Entropy of multiple bonds with restricted valence on the square lattice

Each edge of the infinite square lattice has a bond order from 0 to 2, and the four orders at a vertex must sum to 1, 2, 3 or 4. All such assignments have weight 1. Bound κ = lim Z^(1/N), where Z sums these weights on a rectangle of N vertices, with the outgoing edges free. The entropy per vertex is ln κ.

Bounds are rounded outwards (lower ones down, upper ones up). Gaps and percentages come from the printed numbers.

Let λₙ and μₙ be the growth factors of Z per row on an open strip and on a cylinder, with rows of n vertices. Building Z column by column instead uses a matrix S that is symmetric, because the weights are mirror symmetric. Rayleigh's principle for S, with half of a strip as trial vector, gives κ^(n−m) ≥ λₙ/λₘ for even m < n, and tr Sⁿ gives κⁿ ≤ μₙ for even n (Calkin–Wilf).

Each growth factor is the top eigenvalue of a transfer matrix T, in which a row stands for the n edges that lead to the next. Rows equivalent under spatial symmetry form one class. Entry (i, j) sums the weights of all rows of class j that can follow one of class i. Rows that are forbidden, or that nothing can follow, are left out.

With no vertices a row is one free edge, so λ₀ = 3.
Strip of 1, on 0, 1, 2: T = [8 8 6; 8 6 3; 6 3 1] has the characteristic factor x³ − 15x² − 47x + 16, so λ₁ ≈ 17.616.
Strip of 2, on 00, 01, 02, 11, 12, 22: T = [22 42 30 22 34 14; 21 37 24 17 23 8; 15 24 16 9 11 3; 22 34 18 14 16 5; 17 23 11 8 8 2; 14 16 6 5 4 1] maps (57, 47, 29, 41, 27, 19) to (6184, 5102, 3170, 4475, 2951, 2056), so 2056/19 ≤ λ₂ ≤ 3170/29. Numerically, λ₂ ≈ 108.79.
Cylinder of 2, joined both ways round, on 00, 01, 02, 11, 12, 22: T = [8 14 10 8 12 6; 7 13 8 6 9 3; 5 8 6 3 4 1; 8 12 6 6 6 3; 6 9 4 3 4 1; 6 6 2 3 2 1] maps (53, 43, 26, 40, 27, 21) to (2056, 1684, 1014, 1561, 1058, 823), so 2056/53 ≤ μ₂ ≤ 823/21. Numerically, μ₂ ≈ 39.037.
Strip of 3, on 000, 001, 002, 010, 011, 012, 020, 021, 022, 101, 102, 111, 112, 121, 122, 202, 212, 222: T = [60 116 84 55 116 90 37 86 72 55 78 60 92 48 78 27 35 31; 58 97 59 58 105 70 43 84 60 39 45 46 59 39 53 12 18 17; 42 59 33 45 70 43 36 60 39 18 17 24 26 22 25 3 6 6; 55 116 90 37 86 72 16 42 38 60 92 48 78 27 48 35 31 21; 58 105 70 43 84 60 21 46 36 46 59 39 53 24 36 18 17 13; 45 70 43 36 60 39 19 36 26 24 26 22 25 15 19 6 6 5; 37 86 72 16 42 38 4 12 12 48 78 27 48 9 18 31 21 9; 43 84 60 21 46 36 6 15 13 39 53 24 36 9 15 17 13 6; 36 60 39 19 36 26 6 13 11 22 25 15 19 6 9 6 5 3; 55 78 36 60 92 48 48 78 44 27 24 35 36 31 34 5 9 9; 39 45 17 46 59 26 39 53 25 12 8 18 15 17 15 1 3 3; 60 92 48 48 78 44 27 48 30 35 36 31 34 21 26 9 9 8; 46 59 26 39 53 25 24 36 19 18 15 17 15 13 13 3 3 3; 48 78 44 27 48 30 9 18 12 31 34 21 26 9 12 9 8 4; 39 53 25 24 36 19 9 15 9 17 15 13 13 6 7 3 3 2; 27 24 6 35 36 12 31 34 12 5 2 9 6 9 6 0 1 1; 35 36 12 31 34 12 21 26 10 9 6 9 6 8 6 1 1 1; 31 34 12 21 26 10 9 12 6 9 6 8 6 4 4 1 1 1] maps (53, 44, 27, 44, 39, 25, 27, 25, 18, 36, 22, 33, 22, 23, 16, 13, 14, 11) to (35425, 29223, 18153, 29390, 25767, 16984, 18287, 17054, 11894, 23779, 14560, 22300, 14524, 15684, 10799, 8777, 9353, 7348), so 14524/22 ≤ λ₃ ≤ 17054/25. Numerically, λ₃ ≈ 668.14.
Cylinder of 3, on 000, 001, 002, 011, 012, 022, 111, 112, 122, 222: T = [20 57 39 57 84 33 20 48 39 11; 19 51 34 48 68 25 16 35 27 7; 13 34 24 30 42 15 9 19 13 3; 19 48 30 43 56 19 13 27 19 5; 14 34 21 28 35 11 8 15 10 2; 11 25 15 19 22 6 5 9 5 1; 20 48 27 39 48 15 11 21 15 4; 16 35 19 27 30 9 7 13 8 2; 13 27 13 19 20 5 5 8 5 1; 11 21 9 15 12 3 4 6 3 1] maps (48, 40, 25, 35, 23, 16, 32, 22, 16, 12) to (11122, 9244, 5790, 8053, 5288, 3620, 7366, 5084, 3662, 2762), so 3620/16 ≤ μ₃ ≤ 11122/48. Numerically, μ₃ ≈ 230.52.

Each eigenvalue lies between a Rayleigh quotient and the largest ratio (Tv)ᵢ/vᵢ of a positive vector (Collatz–Wielandt), and what follows uses those enclosures unrounded, or the exact values. The table skips some odd n, takes the best m, and gives the least gap so far in ln κ over the entropy, Δ ≈ 1.82 per vertex.
n | m | κ ≥ | κ ≤ | gap/Δ | time
1 | 0 | 5.8721 | – | – | <0.01 s
2 | 0 | 6.0219 | 6.2480 | 2.0% | <0.01 s
3 | 2 | 6.1415 | – | 0.94% | <0.01 s
4 | 2 | 6.1436 | 6.1476 | 0.036% | <0.01 s
5 | 4 | 6.1452 | – | 0.021% | <0.01 s
6 | 4 | 6.145317 | 6.145415 | 0.00088% | 0.01 s
8 | 6 | 6.1453424 | 6.1453458 | 3.0×10⁻⁵% | 0.1 s
10 | 8 | 6.14534284 | 6.14534299 | 1.3×10⁻⁶% | 1 s
12 | 10 | 6.1453428525 | 6.1453428591 | 5.9×10⁻⁸% | 17 s

Parity matters here: λ₂/λ₁ = 6.175 exceeds κ and μ₃^(1/3) = 6.132 is below κ. In ln κ, the row n = 4 lies 0.016% of Δ below the best lower bound and 0.020% above the best upper one, whereas the naive λ₄^(1/4) = 8.005 lies 15% above the upper.

Altogether 1.8156945351 ≤ ln κ ≤ 1.8156945363. Averaging each vertex weight independently, like Pauling, gives κ ≈ 9 × 49/81 = 5.4444, whose logarithm lies 6.7% of Δ below the lower bound.